Delsarte–Yudin and Cohn–Woo three-point bounds for 24 particles on the sphere S³ with the long-range repulsion −r

N = 24 classical particles lie on the unit sphere in ℝ⁴, and r is the chord between two. The energy E sums −r over all 276 pairs, and E₀ is its minimum.

Bounds are rounded outwards (lower ones down, upper ones up). The percentages that pairs and triples leave or close come from the printed bounds.

With t = x·y = 1 − r²/2, a pair has f(t) = −(2 − 2t)^(1/2). The zonal polynomials of S³ are P₁ = t, P₂ = (4t² − 1)/3, P₃ = 2t³ − t, P₄ = (16t⁴ − 12t² + 1)/5, P₅ = (16t⁵ − 16t³ + 3t)/3, P₆ = (64t⁶ − 80t⁴ + 24t² − 1)/7, … By the addition theorem, each structure factor S_k = 1 + (1/12) Σ_pairs P_k(t) is a sum of squares. For h = Σ c_k P_k,
E = 288 c₀ − 12 h(1) + Σ_pairs (f − h) + 12 Σ_(k≥1) c_k S_k,
so E₀ ≥ 288 c₀ − 12 h(1) if h ≤ f and c₁, c₂, … ≥ 0.

Where should h touch f? The uniform moments are ⟨t^j⟩ = 0, 1/4, 0, 1/8, 0, 5/64, … If S₁ to S_m vanished, a particle's 23 partners would have Σ t^j = 24⟨t^j⟩ − 1 = −1, 5, −1, 2, −1, 7/8, … up to j = m. Rule m, the Gauss or Radau quadrature for these sums, puts w partners at each root t of a polynomial. As f's derivatives are nonnegative, its Hermite interpolant there is an h ≤ f. Each has c_k ≥ 0, and proves E₀ ≥ 12 Σ w f. The last column is the rule's own 1 + Σ w P_(m+1)(t), which no real configuration can make negative. All entries are calculated from the unrounded t and w.
m | polynomial | t (w) | f(t) | lower bound | S_(m+1)
1 | 23t + 1 | −1/23 (23) | −1.445 | −398.8 | −6.6
2 | (t + 1)(11t − 2) | −1 (4.38), 2/11 (18.62) | −2.000, −1.279 | −390.99 | −6.5
3 | 19t² + 3t − 4 | −0.545 (10.62), 0.387 (12.38) | −1.758, −1.108 | −388.558 | −2.5
4 | (t + 1)(12t² − t − 2) | −1 (1.36), −0.369 (11.47), 0.452 (10.16) | −2.000, −1.655, −1.047 | −388.1938 | −1.3
5 | 10t³ + 6t² − 3t − 1 | −0.817 (3.32), −0.258 (10.42), 0.475 (9.26) | −1.906, −1.586, −1.025 | −388.1288 | 2.1
At m = 6, the rule has a root outside (−1, 1). Rule 5 has S₇ = 3.8, S₈ = −0.58, S₉ = −0.49, S₁₀ = 1.5, S₁₁ = 0.88. Imposing S_k ≥ 0 up to k = 20 gives −388.1242.

For an explicit h of degree 5, round the nodes to −0.8, −0.8, −0.3, −0.3, 0.5, 0.5 (doubled where h is tangent). Calculated unrounded and shown to 6 decimals, f's divided differences are
order 0: −1.897367, −1.897367, −1.612452, −1.612452, −1, −1
order 1: 0.527046, 0.56983, 0.620174, 0.765564, 1
order 2: 0.085568, 0.100687, 0.181738, 0.293044
order 3: 0.030239, 0.062347, 0.139132
order 4: 0.024699, 0.059066
order 5: 0.026436
h = −1.897367 + 0.527046(t + 0.8) + 0.085568(t + 0.8)² + 0.030239(t + 0.8)²(t + 0.3) + 0.024699(t + 0.8)²(t + 0.3)² + 0.026436(t + 0.8)²(t + 0.3)²(t − 0.5)
= −1.414499 + 0.705407t + 0.176382t² + 0.100173t³ + 0.06964t⁴ + 0.026436t⁵
= −1.361699 + 0.763755 P₁ + 0.171459 P₂ + 0.063305 P₃ + 0.021763 P₄ + 0.004957 P₅.
Here f − h = (t + 0.8)²(t + 0.3)²(t − 0.5)² f⁽⁶⁾(ξ)/720 ≥ 0, h(1) = −0.33646 and E₀ ≥ −388.132.

Could real particles follow rule 5? Call its shells A, B, C. The polynomials ℓ_a = Σ ℓ_ak P_k that are 1 on shell a and 0 on the others are 0.1765 − 0.3005 P₁ + 1.0368 P₂, 0.337 − 0.835 P₁ − 1.8291 P₂, 0.4865 + 1.1355 P₁ + 0.7922 P₂. Sums of their products would be uniform averages, so a pair in shell c, at t, would carry 24 Σ ℓ_ak ℓ_bk P_k(t)/n_k − ℓ_a(1)δ_bc − ℓ_b(1)δ_ac triangles with the other sides a and b, where n_k = 1, 4, 9 counts harmonics. The table uses the unrounded t and ℓ, and takes each triangle on one of its sides.
ab on c | Gram determinant | count
AA on A | −2.096 | 0.077
AB on A | −0.747 | −0.295
AC on A | 0.073 | 2.54
BB on A | 0.091 | 4.28
BC on A | 0.24 | 6.431
CC on A | −0.488 | 0.29
BB on B | 0.767 | 4.118
BC on B | 0.705 | 3.933
CC on B | 0.366 | 3.278
CC on C | 0.538 | 4.471
The count is negative for AB on A. The count is positive, although a negative determinant forbids the triangle, for AA on A and CC on A.

For three distinct particles x, y, z let u = x·y, v = x·z, p = y·z − uv and q = (1 − u²)(1 − v²). The zonal polynomials of the azimuths about x become Q₀ = 1, Q₁ = p, Q₂ = (3p² − q)/2, Q₃ = (5p³ − 3pq)/2, Q₄ = (35p⁴ − 30p²q + 3q²)/8, Q₅ = (63p⁵ − 70p³q + 15pq²)/8, … Averaged over triples, M_k[i, j] = 22⟨u^i v^j Q_k⟩ + ⟨u^(i+j) (1 − u²)^k⟩ is positive semidefinite, by the same addition theorem, and the Gram determinant requires q ≥ p². A semidefinite program adds this up to total degree D, and interval arithmetic verifies its bound.
D | moments | nearest shells t (w) with w > 0.06, uncertified | lower bound | seconds
10 | 66 | …, −0.88 (1.9), −0.5 (4.5), −0.17 (7.5), 0.48 (8.9), 0.61 (0.1) | −388.1201 | 0.5
12 | 101 | …, −0.53 (4), −0.21 (7.5), 0.12 (0.7), 0.45 (6.4), 0.53 (2.6) | −388.1129 | 1.2
14 | 146 | …, −0.42 (4.4), −0.15 (6), 0.37 (2.1), 0.49 (6.7), 0.59 (0.5) | −388.10938 | 3.3
16 | 203 | …, −0.51 (3.9), −0.24 (5.4), −0.07 (2.4), 0.44 (6.9), 0.56 (2.3) | −388.10588 | 26

The best of 1000 numerical descents has, numerically, the same distances around every particle. Its pairs lie at t = −1 (×12), −1/2 (×96), 0 (×72), 1/2 (×96), where f = −2.000, −1.732, −1.414, −1.000. Its verified energy gives −388.10588 ≤ E₀ ≤ −388.10025. Random positions average −374.84, so the correlation energy (the amount that the upper bound saves) is 13.26. Pairs alone leave 0.18% of the correlation energy. Triples close 17.1% of that at D = 10, 47.2% at D = 12, 61.9% at D = 14 and 76.5% at D = 16, leaving 0.042%.

At D = 12 the gain over pairs (uncertified) falls to 95% without M₀, 3% without M₁, 37% without M₂, 62% without M₃ and 94% without M₄. It stays above 95% without any one of q ≥ p² and M₅. These tests don't cover the other constraints. At D = 16, S₁ to S₉ are 0, 0.00025, 0, 0.0018, 0.052, 2.6, 2.3, 0.34, 0.22 in the relaxed optimum (where 0 means under 10⁻⁴) and 0, 0, 0, 0, 0, 3.4, 0, 2.7, 0 in the trial. On the trial, the certificate's slack comes from M₄ (54%), penalized triangles (35%), M₀ (11%) and smaller terms (under 1%). No pair's slack can exceed the gap, so interval bounds on it show that a ground state has every r ≥ 0.36.